Quantum Max Cut on a graph with 7 vertices and 15 edges

On 7 qubits, hᵢⱼ = (1 − SWAPᵢⱼ)/2 projects on a singlet. Bound the top eigenvalue λ of Σ hᵢⱼ over the 15 edges 1–2, 1–4, 2–3, 2–5, 2–6, 3–4, 3–5, 3–6, 3–7, 4–5, 4–6, 4–7, 5–6, 5–7, 6–7.

Bounds are rounded outwards (lower ones down, upper ones up). Percentages come from the printed bounds, and the share of λ that the matching achieves is rounded down.

Any state's score bounds λ from below. A maximum cut, {1,3,5,6} | {2,4,7}, misses 3–5, 3–6, 4–7, 5–6, and scores 11/2 as a product state. Singlets on the matching 2–6, 3–7, 4–5 leave 1/4 on the other edges, and score 3 + 12/4 = 6.

From above, a star of d edges has Σh ≤ (d+1)/2, so the positive parts of 2⟨h⟩ − 1 form a fractional matching. Its dual, yᵢ + yⱼ ≥ 1 with y = 1/2 on every vertex, gives λ ≤ (15 + 3.5)/2 = 9.25.

Squares of Hermitian operators are nonnegative, and expand by h² = h and {hᵢⱼ, hᵢₖ} = (hᵢⱼ + hᵢₖ − hⱼₖ)/2. Images are under the 6 symmetries generated by (5 6) and (3 5).
  (5 − 3h₁₂ − 4h₁₄)² = 25 − 15h₁₂ − 18h₁₄ − 6h₂₄, weight 22
  (7 − 3(h₁₂ + h₂₃ + h₂₅ + h₂₆))² = 49 − 19.5(h₁₂ + h₂₃ + h₂₅ + h₂₆) − 4.5(h₁₃ + h₁₅ + h₁₆ + h₃₅ + h₃₆ + h₅₆), weight 28
  (10 − 4(h₂₃ + h₃₄) − 5(h₃₅ + h₃₆ + h₃₇))² = 100 − 26(h₂₃ + h₃₄) − 30(h₃₅ + h₃₆ + h₃₇) − 8h₂₄ − 10(h₂₅ + h₂₆ + h₂₇ + h₄₅ + h₄₆ + h₄₇) − 12.5(h₅₆ + h₅₇ + h₆₇), weight 7, 3 images
  (10 − 5h₁₄ − 4(h₃₄ + h₄₅ + h₄₆) − 2h₄₇)² = 100 − 40h₁₄ − 34(h₃₄ + h₄₅ + h₄₆) − 19h₄₇ − 10(h₁₃ + h₁₅ + h₁₆) − 5h₁₇ − 8(h₃₅ + h₃₆ + h₅₆) − 4(h₃₇ + h₅₇ + h₆₇), weight 12
  (2 − (h₃₇ + h₄₇ + h₅₇ + h₆₇))² = 4 − 1.5(h₃₇ + h₄₇ + h₅₇ + h₆₇) − 0.5(h₃₄ + h₃₅ + h₃₆ + h₄₅ + h₄₆ + h₅₆), weight 295
The weighted sum is ≥ 0, with constant 22×25 + 28×49 + 3×7×100 + 12×100 + 295×4 = 6402. Dropping non-edges, each coefficient of −h should reach 876:
  1–2: 22×15 + 28×19.5 = 876
  1–4: 22×18 + 12×40 = 876
  2–3, 2–5, 2–6: 28×19.5 + 7×26 + 2×7×10 = 868, short by 8 each
  3–4, 4–5, 4–6: 7×26 + 2×7×10 + 12×34 + 295×0.5 = 877.5
  3–5, 3–6, 5–6: 28×4.5 + 2×7×30 + 7×12.5 + 12×8 + 295×0.5 = 877
  3–7, 5–7, 6–7: 7×30 + 2×7×12.5 + 12×4 + 295×1.5 = 875.5, short by 0.5 each
  4–7: 3×7×10 + 12×19 + 295×1.5 = 880.5
Since h ≤ 1, λ ≤ (6402 + 25.5)/876 < 7.3374.

Diagonalization certifies 6.97174 ≤ λ ≤ 6.97175. Measured from the lower end, the stars are 33% off and these squares 5.2%. At level k of a hierarchy, a semidefinite program finds the best sum of squares of degree-k polynomials in Paulis or swaps:
  Pauli level 1 (11 moments): λ ≤ 9.0001, 29% off
  swap level 1 (42 moments): λ ≤ 7.0336, 0.89% off
  Pauli level 2 (42 moments): λ ≤ 7.0015, 0.43% off
  swap level 2 (67 moments, 0.3 s): λ ≤ 6.97175, <0.001% off

Uncertified ⟨h⟩ at swap level 1 (in brackets, the top eigenstate), for one edge of each symmetry class: 0.68 (0.63) on 1–2, 0.72 (0.67) on 1–4, 0.56 (0.62) on 2–3, 0.53 (0.60) on 3–4, 0.15 (0.00) on 3–5, 0.61 (0.66) on 3–7, 0.06 (0.03) on 4–7. The relaxation puts 7.695 on the 21 pairs within {1…7}, where a total spin ≥ 1/2 allows (7 − 1)(7 + 3)/8 = 7.5. That constraint alone gives 6.97175, closing over 99% of the gap.

Total spin 7/2 scores 0. For each lower total spin S, the top eigenvalue, and its bound from swap level 1 with ⟨hS²⟩ = S(S+1)⟨h⟩ imposed:
  S = 5/2, irrep [6,1], dimension 7 − 1 = 6: x/2 ≈ 3.352, where x⁴ − 18x³ + 115x² − 304x + 273 = 0; bound 3.353
  S = 3/2, irrep [5,2], dimension 21 − 7 = 14: 5.687; bound 5.688
  S = 1/2, irrep [4,3], dimension 35 − 21 = 14: x/2 ≈ 6.972, where x⁴ − 42x³ + 651x² − 4416x + 11065 = 0; bound 6.972
Only S = 1/2 has a bound reaching λ.

By the printed squares alone, the matching achieves 6/7.3374 ≥ 81.7% of λ.